Partition function of an Ising spin glass on a sawtooth ring of 5 triangles

Spins σ = ±1 on sites a to j have H = −ΣJσσ′ over 15 bonds.
J = 1: ac, bc, gh, hi, ij
J = −1: ab, ce, ef, fg
J = 3: cd, eg, gi
J = −3: ai, aj, de
Bound ln Z at kT = 4.

Bounds are rounded outwards (lower ones down, upper ones up), and the gaps between them come from the printed numbers.

As a trial state, keep only the tree ai, aj, bc, cd, de, eg, fg, gi, hi. Correlations multiply along it, with t₁ = tanh(1/4) = 0.2449 and t₃ = tanh(3/4) = 0.6351, so the other bonds' J⟨σσ⟩ are: ab via igedc, −t₁t₃⁵; ac via iged, t₃⁵; ce via d, t₃²; ef via g, t₁t₃; gh via i, t₁t₃; ij via a, t₃². Gibbs–Bogoliubov adds (2t₁t₃ + 2t₃² + t₃⁵ − t₁t₃⁵)/T to 10 ln 2 + 6 ln cosh(3/4) + 3 ln cosh(1/4), so ln Z ≥ 8.872. Retuning the tree's correlations gives 8.954, with hi moving most, to 0.41.

If a random tree contains each bond with probability ρ, then H is the mean of tree models with couplings J/ρ, and convexity bounds ln Z from above. With the two trees
aj, bc, cd, de, ef, eg, gi, hi, ij
ab, ac, ai, aj, cd, ce, eg, fg, gh
equally likely, ln Z ≤ 10 ln 2 + (9/2) ln cosh(1/2) + (3/2) ln cosh(3/2) + 3 ln cosh(3/4) ≤ 9.530. Weighting all spanning trees by Π|J| makes ρ = |J| times the effective resistance: it runs from 79/250 on ce to about 0.79 on aj. The unrounded values give 9.466.

Any n sites can hold Σρ ≤ n − 1, and within that limit the best ρ evens out |J|/ρ. Taking the densest part each time, and then contracting it, gives the bonds among a, c, d, e, g, i, j, with Σ|J| = 21 for six tree bonds; then the rest, with Σ|J| = 6 for three tree bonds. So ln Z ≤ 10 ln 2 + 6 ln cosh(7/8) + 3 ln cosh(1/2) ≤ 9.345, whatever the signs.

Splitting Z by the relative signs of some spins merges them into one, which feels the sum of their fields. Each line bounds one branch's ln Z with its own best ρ, after any constant ΣJσσ′/T among the merged spins.
a = b: field 2c − 3i − 3j; −1/4 + 9 ln 2 + 6 ln cosh(11/12) + 2 ln cosh(1/2) ≤ 8.4596
a = −b: field −3i − 3j; 1/4 + 9 ln 2 + 4 ln cosh(7/8) + 2 ln cosh(3/4) + 2 ln cosh(1/2) ≤ 8.6134
a = b = j: field 2c − 2i; −1 + 8 ln 2 + 2 ln cosh(7/8) + 3 ln cosh(5/6) + 2 ln cosh(1/2) ≤ 6.4092
a = b = −j: field 2c − 4i; 1/2 + 8 ln 2 + ln cosh(1) + 4 ln cosh(15/16) + 2 ln cosh(1/2) ≤ 8.2673
a = −b = j: field −2i; −1/2 + 8 ln 2 + 2 ln cosh(7/8) + 2 ln cosh(3/4) + 3 ln cosh(1/2) ≤ 6.6063
a = −b = −j: field −4i; 1 + 8 ln 2 + ln cosh(1) + 2 ln cosh(7/8) + 2 ln cosh(3/4) + 2 ln cosh(1/2) ≤ 8.4199
a = b = j = i: field 2c + 3g + h; −3/2 + 7 ln 2 + 4 ln cosh(15/16) + 2 ln cosh(1/2) ≤ 5.1404
a = b = j = −i: field 2c − 3g − h; −1/2 + 7 ln 2 + 4 ln cosh(15/16) + 2 ln cosh(1/2) ≤ 6.1404
a = b = −j = i: field 2c + 3g + h; −1/2 + 7 ln 2 + 4 ln cosh(15/16) + 2 ln cosh(1/2) ≤ 6.1404
a = b = −j = −i: field 2c − 3g − h; 3/2 + 7 ln 2 + 4 ln cosh(15/16) + 2 ln cosh(1/2) ≤ 8.1404
a = −b = j = i: field 3g + h; −1 + 7 ln 2 + 2 ln cosh(7/8) + 2 ln cosh(3/4) + 2 ln cosh(1/2) ≤ 5.2930
a = −b = j = −i: field −3g − h; 7 ln 2 + 2 ln cosh(7/8) + 2 ln cosh(3/4) + 2 ln cosh(1/2) ≤ 6.2930
a = −b = −j = i: field 3g + h; 7 ln 2 + 2 ln cosh(7/8) + 2 ln cosh(3/4) + 2 ln cosh(1/2) ≤ 6.2930
a = −b = −j = −i: field −3g − h; 2 + 7 ln 2 + 2 ln cosh(7/8) + 2 ln cosh(3/4) + 2 ln cosh(1/2) ≤ 8.2930
The table sums Z over these branches and those of further splits, giving each its own retuned tree for the lower bound. The spins are picked greedily for the upper bound, in an untimed search. Gaps are relative to ln Z − 10 ln 2, which by enumeration is 2.112.
spins merged | ln Z ≥ | ln Z ≤ | gap | time
ab | 8.963 | 9.233 | 13% | 0.09 s
abj | 8.971 | 9.188 | 10% | 0.1 s
abji | 8.978 | 9.191 | 10% | 0.2 s
abjie | 9.012 | 9.132 | 5.7% | 0.4 s
abjiec | 9.029 | 9.062 | 1.6% | 0.7 s
abjiecg | 9.042 | 9.043 | 0.047% | 0.08 s

Of five rings of 3 bonds, abc is frustrated. Enumeration gives the levels −25 (×4), −21 (×8), −17 (×22), −13 (×48), … and ln Z = 9.043. Bethe's choice ρ = 1 gives 8.759, which the bounds already show to be too low. At other temperatures, without branching, ln Z is bounded as follows.
T | tree ≥ | exact | reweighted ≤
16 | 7.04 | 7.06 | 7.10
8 | 7.41 | 7.46 | 7.59
2 | 14.19 | 14.23 | 14.76
1 | 26.42 | 26.42 | 27.76